Casimir bounds for Mn₁₁ as an 11-site fragment of the square lattice

Sites 1, 5, 6, 8, 9, 11 are Mn³⁺ (s = 2); sites 2, 3, 4, 7, 10 are Mn²⁺ (s = 5/2). H = Σ J Sᵢ·Sⱼ over 13 bonds (model values, cm⁻¹):
J = 10 on 5–6, 9–11
J = 4 on 1–2, 1–4, 2–5, 3–6, 4–5, 4–8, 7–8, 7–9, 8–10, 9–10
J = 3 on 2–3
Bound E₀, the lowest of its 1.2×10⁸ energies, by splitting H into solvable pieces.

Bounds, including those in the coupled state's steps, are rounded outwards (lower ones down, upper ones up). Gaps, the slack and its shares come from the printed numbers.

If H is a sum of pieces, E₀ is at least the sum of their lowest eigenvalues. S(A) sums the spins on the sites A, so S(A)² = Σ s(s+1) + 2Σ Sᵢ·Sⱼ. Two such spins of sizes a and b, coupled to c (written a ⊗ b → c), have S(A)·S(B) = [c(c+1) − a(a+1) − b(b+1)]/2. Images are under (7 10).

Minimizing each bond, E₀ ≥ −10×4×2×(5/2 + 1) − 3×(5/2)×(5/2 + 1) − 2×10×2×(2 + 1) = −426.25. That would need S₂·S(1,3,5) = −2×7 − 8.75 = −22.75, below its minimum −18.75.

A star is a site with some of its neighbours. A linear program shares the couplings among stars:
  4 S₅·S(2,4,6) ≥ −4×2×(7 + 1) = −64
  4 S₈·S(4,7,10) ≥ −4×2×(15/2 + 1) = −68
  4 S₁·S(2,4) ≥ −4×2×(5 + 1) = −48
  3 S₃·S(2,6) ≥ −3×(5/2)×(9/2 + 1) = −41.25
  S₆·S(3,5) ≥ −2×(9/2 + 1) = −11
  4 S₉·S(7,11) ≥ −4×2×(9/2 + 1) = −44; likewise S₉·S(10,11)
  5 S₅·S₆ ≥ −5×2×(2 + 1) = −30
  2 S₉·S₁₁ ≥ −2×2×(2 + 1) = −12
Pairs in several pieces get their full J: 3 + 1 = 4 on 3–6; 5 + 4 + 1 = 10 on 5–6; 2×4 + 2 = 10 on 9–11 (and pairs equivalent by symmetry). So E₀ ≥ −64 − 68 − 48 − 41.25 − 11 − 2×44 − 30 − 12 = −362.25. Bicliques such as S(1,5)·S(2,4) gain nothing.

Any state's mean energy bounds E₀ from above. A collinear state with 2, 4, 6, 7, 10, 11 down satisfies every bond and gives −2×40 − 10×20 − 18.75 = −298.75. In a coupled state Sᵢ acts as gᵢS(A) (projection theorem), with g = 1 at first. Joining A to B adds the energy K times the product S(A)·S(B), where K = Σ J gᵢgⱼ over the bonds between them:
  Align S(3,5) to 9/2: g = 4/9 for s = 2 and 5/9 for s = 5/2.
  Align S(7,10,11) to 7: g = 2/7 for s = 2 and 5/14 for s = 5/2.
  S(7,10,11) with S₉, 7 ⊗ 2 → 5: product (30 − 56 − 6)/2 = −16, K = 2×4×(5/14) + 10×(2/7) = 40/7, energy −640/7; g scales by (56 − 16)/30 = 4/3 and −1/3.
  S₄ with S(7,9,10,11), 5/2 ⊗ 5 → 15/2: product (63.75 − 8.75 − 30)/2 = 12.5, K = 0, energy 0; g scales by (8.75 + 12.5)/63.75 = 1/3 and 2/3.
  S(3,5) with S₆, 9/2 ⊗ 2 → 5/2: product (8.75 − 24.75 − 6)/2 = −11, K = 4×(5/9) + 10×(4/9) = 20/3, energy −220/3; g scales by (24.75 − 11)/8.75 = 11/7 and −4/7.
  S(4,7,9,10,11) with S₈, 15/2 ⊗ 2 → 11/2: product (35.75 − 63.75 − 6)/2 = −17, K = 4×(1/3) + 2×4×(20/63) = 244/63, energy −4148/63; g scales by (63.75 − 17)/35.75 = 17/13 and −4/13.
  S₁ with S(3,5,6), 2 ⊗ 5/2 → 9/2: product (24.75 − 6 − 8.75)/2 = 5, K = 0, energy 0; g scales by (6 + 5)/24.75 = 4/9 and 5/9.
  S₂ with S(4,7…11), 5/2 ⊗ 11/2 → 8: product (72 − 8.75 − 35.75)/2 = 13.75, K = 0, energy 0; g scales by (8.75 + 13.75)/72 = 5/16 and 11/16.
  S(1,3,5,6) with S(2,4,7…11), 9/2 ⊗ 8 → 7/2: product (15.75 − 24.75 − 72)/2 = −40.5, K = 4×(5/16)×(4/9) + 4×(187/624)×(4/9) + 3×(5/16)×(275/567) + 4×(5/16)×(220/567) + 4×(187/624)×(220/567) > 2.4931, energy < −100.97.
So E₀ ≤ −640/7 − 220/3 − 4148/63 − 100.97 < −331.57, with S = 7/2.

method | certified E₀ | relative gap to −342.73
13 bonds | ≥ −426.25 | 24%
+ 25 stars | ≥ −362.25 | 5.7%
+ 3 bicliques | ≥ −362.25 | 5.7%
+ mixtures of S(A)², S(B)², S(A)·S(B) on pairs, ≤ 6 connected sites, stars or bicliques (0.4 s) | ≥ −362.25 | 5.7%
SDP, ⟨O†O⟩ ≥ 0 for O linear in the spins (46 moments, <0.1 s) | ≥ −436.08 | 27%
SDP, O quadratic (1172 moments, 1 s) | ≥ −343.28 | 0.16%
collinear | ≤ −298.75 | 13%
coupled | ≤ −331.57 | 3.3%
matrix-product state (80 multiplets kept, S = 7/2, 3 s) | ≤ −342.73 | 0

Uncertified ⟨Sᵢ·Sⱼ⟩, averaged over images, in the matrix-product state (coupled state in brackets): −5.75 (−5.63) on 1–2, −5.86 (−5.39) on 1–4, −7.26 (−6.14) on 2–3, −5.32 (−4.91) on 2–5, −5.80 (−6.11) on 3–6, −5.20 (−4.71) on 4–5, −5.20 (−5.67) on 4–8, −4.98 (−4.89) on 5–6, −5.68 (−5.40) on 7–8, −5.20 (−5.71) on 7–9, −5.15 (−4.57) on 9–11. The last split's slack, −342.73 + 362.25 = 19.52, divides among its pieces by how far their means in that state (from unrounded correlations) exceed their minima:
piece | mean | minimum | share with images
4 S₉·S(7,11) | −41.4 | −44 | 27%
5 S₅·S₆ | −24.9 | −30 | 26%
3 S₃·S(2,6) | −39.2 | −41.25 | 11%
4 S₅·S(2,4,6) | −62.0 | −64 | 10%
4 S₈·S(4,7,10) | −66.2 | −68 | 9%
2 S₉·S₁₁ | −10.3 | −12 | 9%
4 S₁·S(2,4) | −46.45 | −48 | 8%
S₆·S(3,5) | −10.78 | −11 | 1%
Rounding makes the shares total 101%.